A two-dimensional donor with Rashba coupling

In effective atomic units, H = ½p² + 0.25(σ_xp_y − σ_yp_x) − 1/r, with Pauli matrices σ. Enclose E, the lowest level with J_z = L_z + σ_z/2 = 5/2, in the 2D continuum.

Bounds, including intermediate ones, are rounded outwards (lower ones down, upper ones up), and each ε up to which W ≥ 0 is proved is rounded down. Gaps and percentages come from the printed numbers.

Without the attraction, H₀ has the lowest band ½p² − √((0.25p_y)² + (0.25p_x)²). Its minimum is at |p| = 0.25, where the energy is E₀ = −0.25²/2 = −0.03125.

Absorbing the coupling into a matrix gauge field costs at most (0.0625 + 0.0625)/2, so the diamagnetic inequality gives E ≥ −2 − 0.0625 = −2.0625. Giving 0.305p² to the attraction puts its lowest level in this sector, n = 5/2, at −0.08/0.61. Then the band of H₀ − 0.305p² starts at −0.25²/0.78 = −25/312. Together, E ≥ −0.2113. From above, the trial function r² e^(−λr) with n, m, spin = 5/2, 2, ↑ has ⟨H⟩ = 0.5λ² − 0.4λ, and λ = 0.4 gives E ≤ −0.08.

To prove E ≥ ε, show that H − ε has no negative eigenvalue. For a share t of the kinetic energy, write H − ε = [t(p² + λ²)/2 − 1/r] + W. The bracket is diagonal in the Sturmians, which are Coulomb functions with the common exponent λ and ⟨1/r⟩ = 1. Its entries are tλn − 1, with n = radial nodes + |m| + ½, so only the first few are negative. If W ≥ 0, then W ≥ WP(PWP)⁻¹PW for any projector P (Aronszajn), and with P on a few Sturmians that leaves a finite matrix. For one function φ, with w = ⟨s, Wφ⟩ on each Sturmian s, the determinant changes sign, so that one negative eigenvalue is lifted, if ⟨φ, Wφ⟩ + Σw²/(tλn − 1) < 0. Sturmians left out of a table have w = 0.

Take t = 0.576, λ = 0.6 and ε = −0.1774. Then the band of H₀ − 0.288p² starts at −0.25²/0.848 ≥ −0.07371. That is at least ε + tλ²/2 = −0.07372, so W ≥ 0. For the single Sturmian φ with n, m, spin = 5/2, 2, ↑,
  Wφ = [0.636/r − 0.0026 + 0.25(σ_xp_y − σ_yp_x)]φ.
The table has each operator's element between s and φ at λ = 1. By scaling, w is their sum with the weights −0.0026/0.6 ≈ −0.0043333 and 0.25, plus 0.636 for s = φ.
s (n, m, spin) | overlap | σ_xp_y − σ_yp_x | w | tλn − 1 | w²/(tλn − 1)
5/2, 2, ↑ | 5/2 | 0 | 0.6252 | −0.136 | −2.874
7/2, 2, ↑ | −√5/2 | 0 | 0.004845 | 0.2096 | 1.1e-4
7/2, 3, ↓ | 0 | √30/2 | 0.6847 | 0.2096 | 2.237
The last column and ⟨φ, Wφ⟩ = 0.6252 add up to −0.012 < 0. That lifts the bracket's only negative entry, so E ≥ −0.1774.

A mixture φ = Σ c·s does better, at t = 0.65, λ = 0.5 and ε = −0.171. Then the band of H₀ − 0.325p² starts at −0.25²/0.7 = −5/56. That covers ε + tλ²/2 = −0.08975. With ⟨X⟩ for ⟨s, Xφ⟩ at λ = 0.5,
  w = ⟨s, Wφ⟩ = 0.175·n·c + 0.046⟨1⟩ + 0.25⟨σ_xp_y − σ_yp_x⟩.
s (n, m, spin) | c | ⟨1⟩ | ⟨σ_xp_y − σ_yp_x⟩ | w | tλn − 1 | w²/(tλn − 1)
5/2, 2, ↑ | 20 | 93.29 | −35.60 | 4.141 | −0.1875 | −91.46
7/2, 2, ↑ | 3 | −20.257 | −6.4807 | −0.7145 | 0.1375 | 3.713
7/2, 3, ↓ | −13 | −85.71 | 55.48 | 1.965 | 0.1375 | 28.08
9/2, 2, ↑ | −1 | −19.39 | 9.192 | 0.6186 | 0.4625 | 0.8274
9/2, 3, ↓ | −2 | 16.39 | 9.721 | 1.609 | 0.4625 | 5.598
11/2, 2, ↑ | 0 | 4.583 | 2.449 | 0.8231 | 0.7875 | 0.8603
11/2, 3, ↓ | 0 | 8.000 | −3.742 | −0.5675 | 0.7875 | 0.41
Here Σ cw = 51.29 and the last column sums to −51.97. Their total is negative, so E ≥ −0.171.

Now P takes all Sturmians with n ≤ N. The upper bound is Rayleigh–Ritz's in the same shells, with its own λ, and both are checked in interval arithmetic.
N | functions | λ | t | lower | upper | gap/binding | seconds, given λ
5/2 | 1 | 0.6 | 0.576 | −0.1774 | −0.080 | 0.70 | 0.01
7/2 | 3 | 0.6 | 0.559 | −0.1716 | −0.1688 | 0.020 | 0.009
9/2 | 5 | 0.6 | 0.556 | −0.170671 | −0.17026 | 0.0030 | 0.009
13/2 | 9 | 0.6 | 0.556 | −0.17057241 | −0.1705686 | 2.7e-5 | 0.009
17/2 | 13 | 0.6 | 0.55 | −0.170571687 | −0.170571663 | 1.7e-7 | 0.007
The binding energy obeys 0.139321663 ≤ E₀ − E ≤ 0.139321687, and relative gaps use its lower end. The earlier lower bounds fall short of the best upper one by 1360% (diamagnetic inequality), 29% (shared kinetic energy), 4.9% (one-function projection) and 0.31% (mixture).

Perturbation theory from −2/25 adds −0.1875 (|m| = 3) at second order. Its total, −0.2675, is below the best lower bound by 70% of the binding energy.

At N = 13/2 and λ = 0.6, a small t leaves more Sturmians with tλn < 1, and a large t makes W ≥ 0 fail sooner:
t | 1/(tλ) | W ≥ 0 is proved up to ε = | lower
0.06 | 27.8 | −0.0441 | none found
0.1 | 16.7 | −0.0528 | none found
0.3 | 5.56 | −0.0987 | −0.170591
0.556 | 3.00 | −0.1705 | −0.17057241
0.77 | 2.16 | −0.2745 | −0.275

The best Ritz function's moments (uncertified), with the first trial's in brackets, are ⟨1/r⟩ ≈ 0.207 (0.160), ⟨r⟩ ≈ 5.65 (7.50), ⟨σ_xp_y − σ_yp_x⟩ ≈ −0.538 (0) and ⟨σ_z⟩ ≈ 0.230 (1.00). The weights of abs(m) = 2 and 3 are 0.6151 and 0.3849.

Other levels, bounded the same way:
sector | level | lower | upper | level − E ≥ | ≤
J_z = 1/2 | 1 | −2.06180 | −2.06179 | −1.89123 | −1.89121
J_z = 3/2 | 1 | −0.31650 | −0.31649 | −0.14593 | −0.14591

Varying a factor on the coupling:
factor | E₀ | binding at least | at most
0.3 | −0.002813 | 0.09090 | 0.09091
0.7 | −0.01531 | 0.11782 | 0.11783
1 | −0.03125 | 0.13932 | 0.13933
1.4 | −0.06125 | 0.16803 | 0.16804